Certifying the spin gap of resorcinol in the Hubbard model

The molecule is C₆H₆O₂, with the SMILES Oc1cccc(O)c1. Its eight heavy atoms, numbered in that order, have one π orbital each, and the eight bonds are 1–2–…–7, 2–8 and 6–8. The Hamiltonian is H = −t Σ hᵢⱼ + Σ εᵢnᵢ + U Σ nᵢ↑nᵢ↓, where hᵢⱼ = Σσ (c†ᵢσ cⱼσ + h.c.) hops along a bond. Here t = 1 and U = 2, so energies are in units of t. The site energy εᵢ is −3 on oxygens 1 and 7, and 0 elsewhere.

For 10 π electrons in this finite lattice model, E(S) is the lowest energy with total spin S. Which spin lies lowest, and by how much?

Bounds are rounded outwards (lower ones down, upper ones up). Gaps and percentages come from the rounded numbers.

The Hückel levels are −3.406, −3.330, −1.788, −0.916, −0.798, 1.040, 1.128 and 2.070, so 10 free electrons close a shell below a gap of 1.838. Atom by atom, the frontier orbitals are (0.19, −0.42, −0.53, 0, 0.53, 0.42, −0.19, 0) at −0.798 and (0.07, −0.28, −0.31, 0.60, −0.31, −0.28, 0.07, 0.53) at 1.040.

S | multiplets | free electrons | E(S) ≤ (numerical eigenvector)
0 | 1,176 | −20.48 | −13.983
1 | 1,512 | −18.64 | −12.698
2 | 420 | −16.59 | −11.221
3 | 28 | −12.74 | −8.735

The trial states suggest Δ = E(1) − E(0) ≈ 1.285, but a positive lower bound on Δ needs a lower bound on E(1) above −13.983. We minimize ⟨H⟩ over moments for which ⟨A†B⟩ is a positive semidefinite matrix, and verify the dual solution in interval arithmetic. The sector enters as ⟨A†Z⟩ = 0 for Z = Σnᵢ − 10 and the total Sᶻ − S and S⁺, which annihilate a multiplet's top state. Moments are averaged over the symmetry (1↔7, 2↔6, 3↔5). Rung 0 draws A and B from 1, cᵢσ, nᵢ, nᵢ↑nᵢ↓, cᵢ↑cᵢ↓ and the spins Sᵢ, and each later rung adds a family, all together with adjoints, spin-rotated images and i ↔ j.

rung | added | moments | seconds | E(0) ≥ | E(1) ≥ | Δ ≥ | Δ ≤
0 | – | 119 and 214 | 0.3 | −16.466 | −14.565 | −0.582 | 3.768
1 | nᵢ↓cᵢ↑ on the 8 atoms | 164 and 304 | 0.3 | −14.185 | −13.149 | 0.834 | 1.487
2 | Sᶻᵢcⱼ↑ + S⁻ᵢcⱼ↓ on the 8 bonds | 316 and 622 | 1.1 | −14.064 | −12.849 | 1.134 | 1.366
3 | Sᶻᵢcₖ↑ + S⁻ᵢcₖ↓ on the 10 pairs i, k two bonds apart | 621 and 1316 | 5.3 | −14.037 | −12.822 | 1.161 | 1.339
4 | nᵢcⱼ↑ on the 8 bonds | 934 and 1967 | 15 | −14.029 | −12.804 | 1.179 | 1.331
5 | c†ⱼ↓cᵢ↑cᵢ↓ on the 8 bonds | 1317 and 2748 | 28 | −14.006 | −12.790 | 1.193 | 1.308
6 | c†ᵢσ cⱼσ′ and cᵢσ cⱼσ′ on the 8 bonds | 1423 and 3046 | 34 | −14.006 | −12.790 | 1.193 | 1.308

Rung 1 is the first to prove Δ > 0, and the last bracket is 8.9% as wide as the expected gap. For the other spins, rung 0 without the condition on S⁺ gives E(S) ≥ −12.591 for all S ≥ 2. So the ground state is a singlet, and these bounds put every other spin at least 1.193 higher. Here the sectors are small enough for verified Cholesky factorizations of H − E. With the numerical eigenvectors they give −13.9840 ≤ E(0) ≤ −13.9839 and −12.6985 ≤ E(1) ≤ −12.6984, so 1.2854 ≤ Δ ≤ 1.2856. The differences of each rung's two lower bounds, 1.036, 1.215, 1.215, 1.225, 1.216 and 1.216 from rung 1 on, are only estimates. At rung 4, a rotation-invariant mixture with only ⟨S²⟩ ≥ 2 has 934 moments and gives E(1) ≥ −13.971, a loss of 1.167. Keeping Sᶻ = 1 but dropping the condition on S⁺ gives −12.805, a loss of 0.001.

Some uncertified moments at rung 6, beside the symmetry-averaged trial states', are:

moment | S = 0, optimum | S = 0, trial | S = 1, optimum | S = 1, trial
⟨Sᶻ₁⟩ | 0.000 | 0.000 | 0.024 | 0.022
⟨Sᶻ₂⟩ | 0.000 | 0.000 | 0.156 | 0.158
⟨Sᶻ₃⟩ | 0.000 | 0.000 | 0.165 | 0.171
⟨Sᶻ₄⟩ | 0.000 | 0.000 | 0.149 | 0.140
⟨Sᶻ₈⟩ | 0.000 | 0.000 | 0.160 | 0.158
⟨h₁₂⟩ | 0.564 | 0.563 | 0.574 | 0.568
⟨h₂₃⟩ | 1.208 | 1.211 | 0.899 | 0.874
⟨h₂₈⟩ | 1.221 | 1.226 | 0.929 | 0.925
⟨h₃₄⟩ | 1.262 | 1.267 | 0.983 | 0.982
electrons per orbital at −0.916 | 1.932 | 1.940 | 1.525 | 1.512
electrons per orbital at −0.798 | 1.935 | 1.944 | 1.436 | 1.443
electrons per orbital at 1.040 | 0.073 | 0.064 | 0.519 | 0.491
electrons per orbital at 1.128 | 0.068 | 0.059 | 0.527 | 0.559